Ground-state phase diagram of the Blume–Capel model on the kagome lattice

The infinite kagome lattice consists of the integer points (x, y) with x and y not both even, with metric R² = x² + xy + y². Each site has a spin S = 0 or ±1, and H = Σ J SᵢSⱼ + Σ D Sᵢ², counting each pair once, with couplings labelled by symmetry class.

class | R² | example | pairs per site
1 | 1 | (1,0) to (0,1) | 2
2 | 3 | (−1,0) to (0,1) | 2

Bound the ground-state energy per site, E₀, for all real J₁, J₂ and D.

With spatial averages Q = ⟨S²⟩ and C = ⟨SᵢSⱼ⟩, the energy per site is E = DQ + 2J₁C₁ + 2J₂C₂. An inequality that holds in every state of a small cluster can be averaged over all the cluster's symmetry images. That makes it a linear constraint on these moments in any configuration, periodic or not. Below, a, b, c, … are the values on a cluster's sites, in order, and brackets give the classes of their pairs.

On the pair a (−1,0), b (0,1) [in class 2], the integer N = b−a has ⟨N⟩ = 0 and ⟨N²⟩ = 2Q − 2C₂, so N(N−1) ≥ 0 gives L₁ = Q − C₂ ≥ 0.
On the equilateral triangle a (1,−1), b (−1,0), c (0,1) [all pairs in class 2], a² + b² + c² + 2ab + 2ac + 2bc ≥ 0 in all 3³ states, so L₂ = Q + 2C₂ ≥ 0.
On (1,0), (0,1), (1,1) [all pairs in class 1], a² + b² + c² + 2ab + 2ac + 2bc ≥ 0 in all 3³ states, so L₃ = Q + 2C₁ ≥ 0.
On (1,0), (−1,1), (0,1) [ac, bc in class 1; ab in 2], ab − ac − bc ≥ −1 in all 3³ states, so L₄ = 1 − 2C₁ + C₂ ≥ 0.
On the sites of L₂, ab + ac + bc ≥ −1 in all 3³ states, so L₅ = 1 + 3C₂ ≥ 0.
On the sites of L₃, ab + ac + bc ≥ −1 in all 3³ states, so L₆ = 1 + 3C₁ ≥ 0.
On the sites of L₄, a² + b² + 2c² + 2ab − 3ac − 3bc ≥ 0 in all 3³ states, so L₇ = 2Q − 3C₁ + C₂ ≥ 0.

These, with the obvious 1 − Q ≥ 0, enclose a polytope with 8 vertices. As E is linear, its least value at a vertex bounds E₀ from below.

vertex | k with Lₖ = 0 | Q | C₁ | C₂ | E
I | 1, 4, 7 | 1 | 1 | 1 | 2J₁ + 2J₂ + D
II | 5, 6 | 1 | −1/3 | −1/3 | (3D − 2J₁ − 2J₂)/3
III | 2, 3, 5, 6 | 2/3 | −1/3 | −1/3 | (2D − 2J₁ − 2J₂)/3
IV | 1, 2, 3, 7 | 0 | 0 | 0 | 0
V | 4, 5 | 1 | 1/3 | −1/3 | (2J₁ − 2J₂ + 3D)/3
VI | 2, 4, 5, 7 | 2/3 | 1/3 | −1/3 | (2J₁ − 2J₂ + 2D)/3
VII | 1, 6 | 1 | −1/3 | 1 | (6J₂ + 3D − 2J₁)/3
VIII | 1, 3, 6 | 2/3 | −1/3 | 2/3 | (4J₂ + 2D − 2J₁)/3

Periodic structures realize these:
I: S = +1 everywhere.
II: S = +1 where x + y ≡ 0 mod 2; otherwise S = −1 (3-site cell).
III: S = −1 at (0,1); S = +1 at (1,0); otherwise S = 0, with periods (2,0), (0,2) (3-site cell).
IV: S = 0 everywhere.
V: S = −1 where y ≡ 0, 1 mod 4; otherwise S = +1 (6-site cell).
VI: S = −1 where y ≡ 1 mod 4; S = +1 for 3; otherwise S = 0 (6-site cell).
VII: S = +1 where x − y ≡ 0 mod 3; otherwise S = −1 (9-site √3×√3 cell).
VIII: S = −1 where x − y ≡ 0 mod 3; S = +1 for 1; otherwise S = 0 (9-site √3×√3 cell).

As all 8 are realized, the bound is always exact. A realized vertex is a ground state wherever no adjacent vertex (in brackets) is lower, for example:
II: D ≤ 0 (III), J₁ ≥ 0 (V), J₂ ≥ 0 (VII).
III: D ≥ 0 (II), J₁ + J₂ ≥ D (IV), J₁ ≥ 0 (VI), J₂ ≥ 0 (VIII).
IV: 2J₁ + 2J₂ + D ≥ 0 (I), D ≥ J₁ + J₂ (III), J₁ + D ≥ J₂ (VI), 2J₂ + D ≥ J₁ (VIII).
V: J₁ + 2J₂ ≥ 0 (I), J₁ ≤ 0 (II), D ≤ 0 (VI).
VI: 4J₁ + 8J₂ + D ≥ 0 (I), J₁ ≤ 0 (III), J₂ ≥ J₁ + D (IV), D ≥ 0 (V).
VII: J₁ ≥ 0 (I), J₂ ≤ 0 (II), 2J₂ + D ≤ 0 (VIII).
VIII: J₂ ≤ 0 (III), J₁ ≥ 2J₂ + D (IV), 2J₂ + D ≥ 0 (VII).

The last table starts from the box in which each moment has its own range, and admits the Lₖ by cluster size. It counts the region's vertices and those that a structure realizes. The searches whose results were kept took 0.04 s, with candidate clusters and inequalities already listed.

inequalities | vertices | realized | relative volume
none | 8 | 1 | 7.28
up to 2 sites | 8 | 1 | 5.46
up to 3 sites | 8 | 8 | 1.00